Ground-state bootstrap of a soft mode with two components

On the whole of ℝ², with ħ = 1, H = ½(p_x² + p_y²) + V and
  V = 3(x² + y²) + 0.1(x² + y²)² + 2x²y² + 3xy.
Bound the ground energy E₀ on both sides.

Bounds, including derived ones, are rounded outwards (lower ones down, upper ones up). Widths, growth factors and percentages come from the printed numbers, and keep two significant digits.

Expanded, V = 0.1x⁴ + 2.2x²y² + 0.1y⁴ + 3x² + 3xy + 3y². The ground state is invariant under (x, y) → (−x, −y) and (x, y) → (y, x). The partial derivatives of V are
  V_x = 0.4x³ + 4.4xy² + 6x + 3y
  V_y = 4.4x²y + 0.4y³ + 3x + 6y
Stationarity, ⟨[H, O]⟩ = 0, gives
  O = xp_x: ⟨p_x²⟩ = 0.4⟨x⁴⟩ + 4.4⟨x²y²⟩ + 6⟨x²⟩ + 3⟨xy⟩
So E₀ = ⟨ε⟩, with ε = 0.3x⁴ + 6.6x²y² + 0.3y⁴ + 6x² + 6xy + 6y².

Every state has ⟨O†O⟩ ≥ 0, and the ground state also has ⟨O†[H, O]⟩ ≥ 0, as O cannot lower its energy. For O = ∂_x + W, with a polynomial W, these are ⟨P⟩ ≥ 0 and ⟨N⟩ ≥ 0, where
  P = xV_x + W² − W_x, N = ½V_xx − 2WV_x + 0.5|∇W|², and likewise in the other variables.

From below:
  O = ∂_x + 2.4x + 0.6y: P₁ = 0.4x⁴ + 4.4x²y² + 11.76x² + 5.88xy + 0.36y² − 2.4
  O = ∂_y + 0.6x + 2.4y: P₂ = 4.4x²y² + 0.4y⁴ + 0.36x² + 5.88xy + 11.76y² − 2.4
  ε − 0.5P₁ − 0.5P₂ = 0.1x⁴ + 2.2x²y² + 0.1y⁴ − 0.06x² + 0.12xy − 0.06y² + 2.4
This equals 2.384 + vᵀGv, where the positive pivots of G's Gaussian elimination show that it is a sum of squares:
  v = (y², xy, x², 1), G = [0.1, 0, 0.09, −0.03; 0, 2.02, 0, 0.06; 0.09, 0, 0.1, −0.03; −0.03, 0.06, −0.03, 0.016], pivots ≈ 0.10, 2.0, 0.019, 0.0047
Hence E₀ ≥ 2.384.

From above:
  O = ∂_x + 2.7x: N₃ = −2.16x⁴ − 23.76x²y² − 31.8x² − 16.2xy + 2.2y² + 6.645
  O = ∂_y + 2.7y: N₄ = −23.76x²y² − 2.16y⁴ + 2.2x² − 16.2xy − 31.8y² + 6.645
  −ε − 0.2N₃ − 0.2N₄ = 0.132x⁴ + 2.904x²y² + 0.132y⁴ − 0.08x² + 0.48xy − 0.08y² − 2.658
This equals −2.7 + vᵀGv:
  v = (y², xy, x², 1), G = [0.132, 0, 0.1, −0.04; 0, 2.704, 0, 0.24; 0.1, 0, 0.132, −0.04; −0.04, 0.24, −0.04, 0.042], pivots ≈ 0.13, 2.7, 0.056, 0.0069
Hence E₀ ≤ 2.7.

Give weight 1 to x and y and weight 2 to each momentum. Both conditions, for all O up to a total weight, and stationarity, for products of two such O, form a semidefinite program in the moments. Its least and greatest ⟨H⟩ bound E₀, and its duals are checked exactly. The width between the bounds is relative to the zero-point energy, E₀ − min V ≈ 2.50.

constraints | free moments | lower | upper | width | seconds
⟨V⟩ with position moments only | 5 | −0.0001 | none | — | 0.02
weight 2, without ⟨O†[H, O]⟩ ≥ 0 | 5 | 2.39 | none | — | 0.02
weight 2 (8 operators) | 5 | 2.39 | 2.65 | 0.10 | 0.04
weight 3 (16 operators) | 10 | 2.49735 | 2.5021 | 0.0019 | 0.05
weight 4 (30 operators) | 16 | 2.49761670 | 2.497643 | 1.1×10⁻⁵ | 0.09
weight 5 (50 operators) | 25 | 2.49761736 | 2.49761737 | 4.0×10⁻⁹ | 0.3

Trial states give E₀ ≤ 2.5567 (Hartree product) and E₀ ≤ 2.49761737 (44 oscillator states a variable). The bootstrap's upper bound passes the first at weight 3.

With constraints left out at weight 3, each bound's distance from the opposite end of the best interval, [2.49761736, 2.49761737], grows by the factor in brackets:

restriction | lower | upper
momenta appear in no product | 2.4963 (×4.9) | 2.65 (×34)
no O above weight 2 mixes variables | 2.414 (×310) | 2.61 (×25)
⟨O†O⟩ only without momenta | 1.52 (×3700) | 2.65 (×34)
⟨O†[H, O]⟩ ≥ 0 only to weight 2, stationarity kept | 2.39 (×400) | 2.65 (×34)
⟨O†O⟩ only to weight 2 | 2.39 (×400) | 2.65 (×34)

The same constraints bound other means. The further columns are uncertified.

mean of | certified at weight 3 | a loose optimum at weight 2, without ⟨O†[H, O]⟩ ≥ 0 | Hartree product state
x² | [0.1985, 0.2002] | 0.22 | 0.19
xy | [−0.0399, −0.0384] | −0.052 | 0 within 10⁻⁴
x⁴ | [0.1185, 0.1210] | 0.094 | 0.11
p_x² | [1.3045, 1.3087] | 1.21 | 1.33

The covariance of x and y is in [−0.0399, −0.0384], so they are anticorrelated. A Gaussian with variances 0.19 and 0.19 gives E₀ ≤ 2.5569, above the best upper bound by 2.4% of the zero-point energy. The harmonic approximation min V + ½Σω, with min V ≈ 0 and ω ≈ 1.73, 3, gives 2.365, which is provably too low.